Handy–Bessis bounds for the well x⁸ − 2x⁶ + 8x⁴ + 4x²

A particle on the whole line has H = p² + V, with V = x⁸ − 2x⁶ + 8x⁴ + 4x² and ħ = 2m = 1. Bound the lowest level, E₀.

Bounds, including derived ones, are rounded outwards (lower ones down, upper ones up). Widths come from the printed numbers.

The lowest state has no node, so μₜ = ∫xᵗψ dx are the moments of a positive measure. For a test function h, (H − E)h = R with
  R = −h″ + (x⁸ − 2x⁶ + 8x⁴ + 4x² − E)h.
At E = E₀, ∫Rψ dx = 0. Taking h = xᵗ for even t gives
  μₜ₊₈ − 2μₜ₊₆ + 8μₜ₊₄ + 4μₜ₊₂ − Eμₜ − t(t − 1)μₜ₋₂ = 0
With μ₀ = 1, in terms of E, μ₂, μ₄ and μ₆,
  μ₈ = E − 4μ₂ − 8μ₄ + 2μ₆
  μ₁₀ = 2 + 2E − 8μ₂ + Eμ₂ − 20μ₄ − 4μ₆
  μ₁₂ = 4 − 4E + 28μ₂ + 2Eμ₂ + 24μ₄ + Eμ₄ − 28μ₆
  μ₁₄ = −8 − 28E + 136μ₂ − 4Eμ₂ + 270μ₄ + 2Eμ₄ − 32μ₆ + Eμ₆
  μ₁₆ = −56 − 32E + E² + 80μ₂ − 32Eμ₂ + 428μ₄ − 12Eμ₄ + 232μ₆ + 4Eμ₆

Their Hankel matrix must be positive. For instance,
  μ₄μ₈ − μ₆² = Eμ₄ − 4μ₂μ₄ − 8μ₄² + 2μ₄μ₆ − μ₆² ≥ 0
  μ₆μ₁₀ − μ₈² = −E² + 8Eμ₂ + 16Eμ₄ + 2μ₆ − 2Eμ₆ − 16μ₂² − 64μ₂μ₄ + 8μ₂μ₆ + Eμ₂μ₆ − 64μ₄² + 12μ₄μ₆ − 8μ₆² ≥ 0
Where that fails, some h has R > 0, which the integral above forbids at E₀. At E = 2,
  h = x⁴ − 3x² + 2.9
  h″ = 12x² − 6
  R = x¹² − 5x¹⁰ + 16.9x⁸ − 25.8x⁶ + 9.2x⁴ + 5.6x² + 0.2
R is positive, with minimum 0.20 at x = 0. As h > 0 too, the local energy E + R/h exceeds E, and E₀ > 2 (Barta).
At E = 2.9,
  h = x⁶ − 5x⁴ + 9.7x² − 6.74
  h″ = 30x⁴ − 60x² + 19.4
  R = x¹⁴ − 7x¹² + 27.7x¹⁰ − 62.14x⁸ + 68.18x⁶ − 30.62x⁴ + 4.91x² + 0.146
R is positive, with minimum 0.15 at x = 0. Here h changes sign at x ≈ ±1.24. Kept only where h < 0, so that hR < 0, the test function is a trial state of energy below E, so E₀ < 2.9.
The table has the best bounds found as more moments are used, each with an exactly checked h. Diagonalization guides the search for E. The interval's width is relative to the first excitation energy, E₁ − E₀ ≈ 6.35.

moments up to | largest parity block | E₀ | width | seconds
x⁸ | 3 | ≥ −0.1 | — | 0.02
x¹⁰ | 3 | ≥ −0.1 | — | 0.03
x¹² | 4 | ≥ 2.1 | — | 0.03
x¹⁴ | 4 | [2.1, 2.85] | 0.12 | 0.04
x¹⁶ | 5 | [2.66, 2.85] | 0.030 | 0.05
x²⁰ | 6 | [2.689, 2.754] | 0.010 | 0.05
x²⁴ | 7 | [2.729, 2.7361] | 0.0011 | 0.06
x²⁸ | 8 | [2.73486, 2.73507] | 3.3×10⁻⁵ | 0.08
x³² | 9 | [2.734952, 2.73503] | 1.2×10⁻⁵ | 0.1
x⁴⁰ | 11 | [2.73497114, 2.73497132] | 2.8×10⁻⁸ | 0.2

Any positive factor may multiply both the measure and the test function, which changes the recursion. With moments up to x¹⁴, and factors scaled to the diagonalized state's size:

factor | E₀ | width
exp(−0.7x²) | [2.64, 2.93] | 0.046
exp(−1.6x²) | [2.707, 2.747] | 0.0063
exp(−4x²) | [−1.0, 3.4] | 0.69
exp(−0.7x⁴) | [−149.9, 4.1] | 24
exp(−2x⁴) | ≤ 3.5 | —
exp(−5x⁴) | ≤ 4.1 | —

With the factor exp(−1.6x²),
  R = −h″ + 6.4xh′ + (x⁸ − 2x⁶ + 8x⁴ − 6.24x² + 3.2 − E)h
  μₜ₊₈ − 2μₜ₊₆ + 8μₜ₊₄ − 6.24μₜ₊₂ + [3.2(2t + 1) − E]μₜ − t(t − 1)μₜ₋₂ = 0
At E = 2.7,
  h = x⁶ − 7x⁴ + 6.4x² + 25.8
  h′ = 6x⁵ − 28x³ + 12.8x
  h″ = 30x⁴ − 84x² + 12.8
  R = x¹⁴ − 9x¹² + 28.4x¹⁰ − 49.24x⁸ + 82.18x⁶ − 46.236x⁴ + 8.128x² + 0.1
R is positive, with minimum 0.10 at x = 0. Also h > 0, so E₀ > 2.7.
At E = 2.75,
  h = x⁴ − 0.83x² − 3.66
  h′ = 4x³ − 1.66x
  h″ = 12x² − 1.66
  R = x¹² − 2.83x¹⁰ + 6x⁸ − 5.56x⁶ + 1.9492x⁴ − 0.1591x² + 0.013
R is positive, with minimum 0.0093 at x ≈ ±0.226. Here h changes sign at x ≈ ±1.54, so E₀ < 2.75.

moments up to | E₀ with this factor | width | seconds
x⁸ | ≥ 1.8 | — | 0.02
x¹⁰ | [2.41, 3.9] | 0.23 | 0.03
x¹² | [2.41, 2.747] | 0.053 | 0.04
x¹⁴ | [2.707, 2.747] | 0.0063 | 0.04
x¹⁶ | [2.73462, 2.745] | 0.0016 | 0.05
x²⁰ | [2.73467, 2.73547] | 1.3×10⁻⁴ | 0.05
x²⁴ | [2.734929, 2.735000] | 1.1×10⁻⁵ | 0.07
x²⁸ | [2.7349688, 2.7349745] | 9.0×10⁻⁷ | 0.07
x³² | [2.73497072, 2.73497146] | 1.2×10⁻⁷ | 0.1

Together, these bounds put E₀ in [2.73497114, 2.73497132]. E₀ is concave in the coefficient of x⁸ in V, with slope ⟨x⁸⟩. The same method gives E₀ ≥ 2.7218101 at 0.7 and E₀ ≥ 2.7472731 at 1.3. The chords to E₀ ≤ 2.73497132 at 1 put ⟨x⁸⟩ in [0.0410, 0.0439], and diagonalization gives 0.0423.

Perturbation theory about the oscillator 10.24x², whose lowest state is exp(−1.6x²), multiplies that state by 1 + h₁ + h₂ + …, with
  h₁ = (6935049x² − 8960400x⁴ + 742400x⁶ − 614400x⁸)/31457280
Its partial sums, of the terms as rounded, compare with the best bounds on E₀ as follows.

order | energy term | sum | (sum − nearer bound)/(E₁ − E₀)
0 and 1 | ≈ 2.7591 | 2.7591 | 0.0038
2 | ≈ −0.0433 | 2.7158 | −0.0030
3 | ≈ 0.0682 | 2.7840 | 0.0077
4 | ≈ −0.3014 | 2.4826 | −0.040
5 | ≈ 2.8070 | 5.2896 | 0.40
6 | ≈ −50.1139 | −44.8243 | −7.5

Let E* be the lowest level for odd states. With test functions x exp(−1.6x²) h,
  R = −h″ + (6.4x − 2x⁻¹)h′ + (x⁸ − 2x⁶ + 8x⁴ − 6.24x² + 9.6 − E)h
  μₜ₊₈ − 2μₜ₊₆ + 8μₜ₊₄ − 6.24μₜ₊₂ + [3.2(2t + 3) − E]μₜ − t(t + 1)μₜ₋₂ = 0
  μ₈ = −9.6 + E + 6.24μ₂ − 8μ₄ + 2μ₆
  μ₁₀ = −13.2 + 2E − 9.92μ₂ + Eμ₂ − 9.76μ₄ − 4μ₆
  μ₁₂ = 50.4 − 4E − 49.76μ₂ + 2Eμ₂ + 9.28μ₄ + Eμ₄ − 17.76μ₆
At E = 9.01,
  h = x⁶ − 5.5x⁴ + 2x² + 20.7
  h′ = 6x⁵ − 22x³ + 4x
  h″ = 30x⁴ − 66x² + 4
  R = x¹⁴ − 7.5x¹² + 21x¹⁰ − 33.54x⁸ + 47.91x⁶ − 32.925x⁴ + 7.612x² + 0.213
R is positive, with minimum 0.21 at x ≈ ±0.739. Also h > 0, so E* > 9.01.
At E = 9.3,
  h = x⁴ − 0.22x² − 4
  h′ = 4x³ − 0.44x
  h″ = 12x² − 0.44
  R = x¹² − 2.22x¹⁰ + 4.44x⁸ − 4.7272x⁴ + 2.078x² + 0.12
R is positive, with minimum 0.068 at x ≈ ±0.844. Here h changes sign at x ≈ ±1.45, so E* < 9.3.
Moments up to x³² put E* in [9.0869293, 9.0869332], and E* − E₀ in [6.35195798, 6.35196206].